Bound states of a waveguide junction with three leads

· A B C · · · ·
· · · D · · · ·
· · · E · F · ↑
· G H I J K L M
N O P Q · R · ↓
· S T · · · · ·
· ↓ · · · · · ·

A to T are unit squares. Each arrow continues its row or column to infinity. With hard walls, bound the eigenvalues λₙ of −∇² below the continuum.

Bounds are rounded outwards (lower ones down, upper ones up). Gaps and binding energies come from the printed numbers.

The leads are 1 wide, so the continuum's edge is π² = 9.869604. Cutting off the leads and separating these pieces, with Neumann conditions on all sides that aren't entirely wall, can only lower any level that lies below the edge:

piece | size | hard on | levels/π²
AB | 2×1 | left, bottom, top | too high: (1/4)² + 1 = 17/16
C | 1×1 | right, top | (1/2)² + (1/2)² = 1/2; too high: (1/2)² + (3/2)² = 5/2
DE | 1×2 | left, right | too high: 1 + 0 = 1
F | 1×1 | left, right, top | too high: 1 + (1/2)² = 5/4
GHOP | 2×2 | top | 0 + (1/4)² = 1/16; (1/2)² + (1/4)² = 5/16; 0 + (3/4)² = 9/16; (1/2)² + (3/4)² = 13/16; too high: 1 + (1/4)² = 17/16
IQ | 1×2 | bottom | 0 + (1/4)² = 1/16; 0 + (3/4)² = 9/16; too high: 1 + (1/4)² = 17/16
J, L | 1×1 | bottom, top | too high: 0 + 1 = 1
K | 1×1 | no side | 0 + 0 = 0; too high: 0 + 1 = 1
M | 1×1 | right | (1/2)² + 0 = 1/4; too high: (1/2)² + 1 = 5/4
N | 1×1 | left, bottom, top | too high: (1/2)² + 1 = 5/4
R | 1×1 | left, right, bottom | too high: 1 + (1/2)² = 5/4
ST | 2×1 | left, right | (1/2)² + 0 = 1/4; too high: 1 + 0 = 1

With ten values below 1, at most ten levels lie there. Hard walls around GHOPST (2×3, with 13/36 and 25/36) prove at least two.

Cut each lead off. A hard wall at the cut raises the levels. A Robin wall with the coefficient κ = √(t − ε), where t is that lead's threshold, can only lower any level that lies below the energy ε. With ε at the edge, finite elements (Lehmann–Goerisch from below, Ritz from above) bracket the count:

lead kept, in widths | Robin levels ≥ | hard levels ≤ | count | time
0 | 2.470, 4.659, 6.062, 6.382, 6.723, 8.118, 9.224, 9.663, 10.73 | 2.529, 4.873, 6.561, 6.887, 8.185, 9.229, 10.46 | 6 to 8 | 0.6 s
1/2 | 2.501, 4.775, 6.496, 6.649, 7.657, 8.143, 9.225, 9.767, 10.69 | 2.506, 4.795, 6.525, 6.709, 8.151, 8.642, 9.228, 10.23 | 7 to 8 | 0.7 s
3/2 | 2.503, 4.784, 6.511, 6.677, 7.989, 8.161, 9.225, 9.795, 10.44 | 2.504, 4.786, 6.513, 6.680, 8.041, 8.173, 9.228, 9.991 | 7 to 8 | 0.8 s

Putting ε at each level gives the lower bounds below, and trial tails that decay at the rate κ give the upper ones. Binding is the edge minus the upper bound.

n | κ | lower | upper | binding/edge | gap/binding
1 | 2.713 | 2.50356 | 2.50358 | 74.6% | 0.00027%
2 | 2.254 | 4.78511 | 4.78517 | 51.5% | 0.0012%
3 | 1.832 | 6.51182 | 6.51202 | 34.0% | 0.0060%
4 | 1.786 | 6.67863 | 6.67876 | 32.3% | 0.0041%
5 | 1.361 | 8.01456 | 8.01485 | 18.8% | 0.016%
6 | 1.304 | 8.16618 | 8.16649 | 17.3% | 0.018%
7 | 0.8015 | 9.22640 | 9.22687 | 6.51% | 0.073%
8 | 0.1876 | 9.83399 | 9.83434 | 0.36% | 0.99%

So exactly eight levels lie below the edge, and the hard walls miss one. The maps give the trial probabilities in percent (uncertified), with the sign of ψ, or ± where both signs matter.

n = 1, with under 1% in the leads:
 · <1 <1 <1  ·  ·  ·  ·
 ·  ·  · <1  ·  ·  ·  ·
 ·  ·  · <1  · <1  ·  ·
 ·  7 16  6 <1 <1 <1 <1
<1 20 33  6  · <1  ·  ·
 ·  6  6  ·  ·  ·  ·  ·

n = 2, with under 1% in the leads:
  ·  <1  <1  <1   ·   ·   ·   ·
  ·   ·   ·  <1   ·   ·   ·   ·
  ·   ·   ·  +1   ·  <1   ·   ·
  ·  −1 +11 +29  +2  <1  <1  <1
 −1 −16  ±8 +11   ·  <1   ·   ·
  · −13  −7   ·   ·   ·   ·   ·

n = 3, with 1% in the leads (rounding makes the sum 98%):
  ·  <1  <1  <1   ·   ·   ·   ·
  ·   ·   ·  <1   ·   ·   ·   ·
  ·   ·   ·  <1   ·  +5   ·   ·
  ·  −3  −3  +2  +8 +53  +7  +1
 <1  ±2  ±1  <1   ·  +5   ·   ·
  ·  +4  +3   ·   ·   ·   ·   ·

n = 4, with 1% in the leads:
  ·  <1  <1  <1   ·   ·   ·   ·
  ·   ·   ·  <1   ·   ·   ·   ·
  ·   ·   ·  −1   ·  +1   ·   ·
  · +18 +10  −6  ±1 +13  +2  <1
 <1 ±10  ±7  −4   ·  +1   ·   ·
  · −13 −12   ·   ·   ·   ·   ·

n = 5, with 20% in the leads:
  ·  <1  <1  <1   ·   ·   ·   ·
  ·   ·   ·  <1   ·   ·   ·   ·
  ·   ·   ·  −1   ·  <1   ·   ·
  ·  −1  <1  −3  −2  −2 +12 +52
 −1  −2  +3  +1   ·  <1   ·   ·
  ·  <1  <1   ·   ·   ·   ·   ·

n = 6, with 3% in the leads:
  ·  <1  <1  <1   ·   ·   ·   ·
  ·   ·   ·  +1   ·   ·   ·   ·
  ·   ·   ·  +7   ·  <1   ·   ·
  ·  +2  ±2 +23  +4  −2  ±1  +7
 +3 +14 −20  −4   ·  <1   ·   ·
  ·  +4  −3   ·   ·   ·   ·   ·

n = 7, with under 1% in the leads:
  ·  +2 +23 +49   ·   ·   ·   ·
  ·   ·   · +23   ·   ·   ·   ·
  ·   ·   ·  +3   ·  <1   ·   ·
  ·  <1  <1  <1  <1  <1  <1  <1
 <1  <1  <1  <1   ·  <1   ·   ·
  ·  <1  <1   ·   ·   ·   ·   ·

n = 8, with 55% in the leads:
  ·  <1  <1  <1   ·   ·   ·   ·
  ·   ·   ·  <1   ·   ·   ·   ·
  ·   ·   ·  <1   ·  <1   ·   ·
  ·  +3 +11  ±1  <1  <1  <1  <1
 −2  −8  ±3  −3   ·  <1   ·   ·
  · +12  ±2   ·   ·   ·   ·   ·